Ground-state bootstrap of three coupled Kerr oscillators

Bosonic modes a, b and c have, with no cut-off on the number of quanta,
  H = a†²a² − 3a†a + b†²b² − b†b + c†²c² − c†c + 2(a†b + b†a) − 0.25(b†²c² + c†²b²).
Bound its lowest eigenvalue E₀ on both sides.

Bounds, including derived ones, are rounded outwards (lower ones down, upper ones up). Widths, growth factors and percentages come from the printed numbers, and keep two significant digits.

H conserves a†a + b†b + c†c. Means are taken in a ground state, averaged over all phase rotations that fix H and complex conjugation, so they are real. The equations of motion are
  [a, H] = 2a†a² − 3a + 2b
  [b, H] = 2b†b² − 0.5b†c² + 2a − b
  [c, H] = −0.5c†b² + 2c†c² − c
Stationarity, ⟨[O, H]⟩ = 0, gives
  O = a†b: −2⟨a†b†a²⟩ + 2⟨b†²ab⟩ − 0.5⟨c†²ab⟩ + 2⟨a†a⟩ + 2⟨b†a⟩ − 2⟨b†b⟩ = 0
  O = c†²b²: 4⟨b†c†²b³⟩ + ⟨b†²c†b²c⟩ − 4⟨c†³b²c⟩ − ⟨b†c†²bc²⟩ + 4⟨c†²ab⟩ + 0.5⟨b†²b²⟩ − 0.5⟨c†²c²⟩ = 0
No operator lowers the ground energy, so ⟨O†[H, O]⟩ ≥ 0:
  O = a: −2⟨a†²a²⟩ + 3⟨a†a⟩ − 2⟨b†a⟩ ≥ 0
  O = a†: 2⟨a†²a²⟩ + ⟨a†a⟩ + 2⟨b†a⟩ − 3 ≥ 0
  O = b: −2⟨b†²b²⟩ + 0.5⟨c†²b²⟩ − 2⟨b†a⟩ + ⟨b†b⟩ ≥ 0
  O = b†: 2⟨b†²b²⟩ − 0.5⟨c†²b²⟩ + 2⟨b†a⟩ + 3⟨b†b⟩ − 1 ≥ 0
  O = a†a: −2⟨b†a⟩ ≥ 0
  O = a†b: 2⟨a†²b†a²b⟩ − 2⟨a†b†²ab²⟩ + 0.5⟨a†c†²ab²⟩ − 2⟨a†b†a²⟩ + 2⟨a†b†ab⟩ + 2⟨b†²ab⟩ − 2⟨b†²b²⟩ + 0.5⟨c†²b²⟩ − 2⟨b†a⟩ − 2⟨b†b⟩ ≥ 0

With squares only, the optimum has ⟨(c†c − 1)(c†c − 2)⟩ = −0.25, which no whole number of quanta allows. Imposing the sign of such products, near the mean numbers that diagonalization gives for the Kerr modes and their total, closes 32% of its distance from the best upper bound found below.

By themselves, squares O†O with O above degree 2 add nothing, since their leading terms can't cancel. They count in the rows that impose both ⟨O†O⟩ ≥ 0 and ⟨O†[H, O]⟩ ≥ 0, which do not use the products. The table has the least and greatest ⟨H⟩ that the constraints allow, for all O up to a degree, from exactly checked semidefinite duals. The width between them is relative to 3.08, the best upper bound's gain over the best coherent state, whose energy is about −9.223.

constraints | free moments | lower | upper | width | seconds
squares only | 17 | −12.688 | none | — | 0.1
squares and such products | 17 | −12.564 | none | — | 0.2
both, degree 2 | 34 | −12.685 | −3.44 | 3.0 | 0.2
both, degree 3 | 80 | −12.400 | −10.62 | 0.58 | 1
both, degree 4 | 152 | −12.3066 | −11.68 | 0.20 | 8
both, degree 5 | 263 | −12.30481564 | −12.247 | 0.019 | 120

A trial state with 18 oscillator states a mode gives E₀ ≤ −12.30481563. With constraints left out at degree 4, each bound's distance from the opposite end of the best interval, [−12.30481564, −12.30481563], grows by the factor in brackets:

restriction | lower | upper
O above degree 2 only annihilates | −12.684 (×210) | −3.99 (×13)
O above degree 2 has at most one creation operator | −12.321 (×9.1) | −4.71 (×12)
no O above degree 2 mixes modes | −12.57 (×150) | −7.21 (×8.2)
⟨O†[H, O]⟩ ≥ 0 only to degree 3, stationarity kept | −12.3070 (×1.2) | −11.66 (×1.0)
⟨O†O⟩ only to degree 3 | −12.336 (×17) | −11.39 (×1.5)

With ⟨H⟩ at most the trial state's energy, the constraints bound other means, beside uncertified values.

mean of | certified at degree 4 | an optimum with squares only
a†a | [2.748, 2.805] | 2.78
b†b | [2.067, 2.126] | 2.18
c†c | [1.0618, 1.0708] | 1.52
a†²a² | [5.49, 5.76] | 5.62
a†b + b†a | [−4.69, −4.57] | −4.75
a†b†ab | [5.04, 5.32] | 5.45

The best coherent state, rounded to a = −1.5, b = 1.4 and c = −1, gives E₀ ≤ −9.185. On the Fock states |1, 4, 1⟩, |2, 1, 3⟩, |2, 3, 1⟩, |3, 2, 1⟩, |4, 1, 1⟩,
  H = [4, 0, 4√2, 0, 0; 0, −2, −1.5, 0, 0; 4√2, −1.5, −2, 6, 0; 0, 0, 6, −4, 4√2; 0, 0, 0, 4√2, −2],
and the vector (0.28, −0.12, −0.78, 1, −0.57) gives E₀ ≤ −11.91. The ratio ⟨a†²a²⟩/⟨a†a⟩² is in [0.697, 0.763], so the number distribution is narrower than Poisson's. The covariance of a†a and b†b is negative, in [−0.93, −0.36].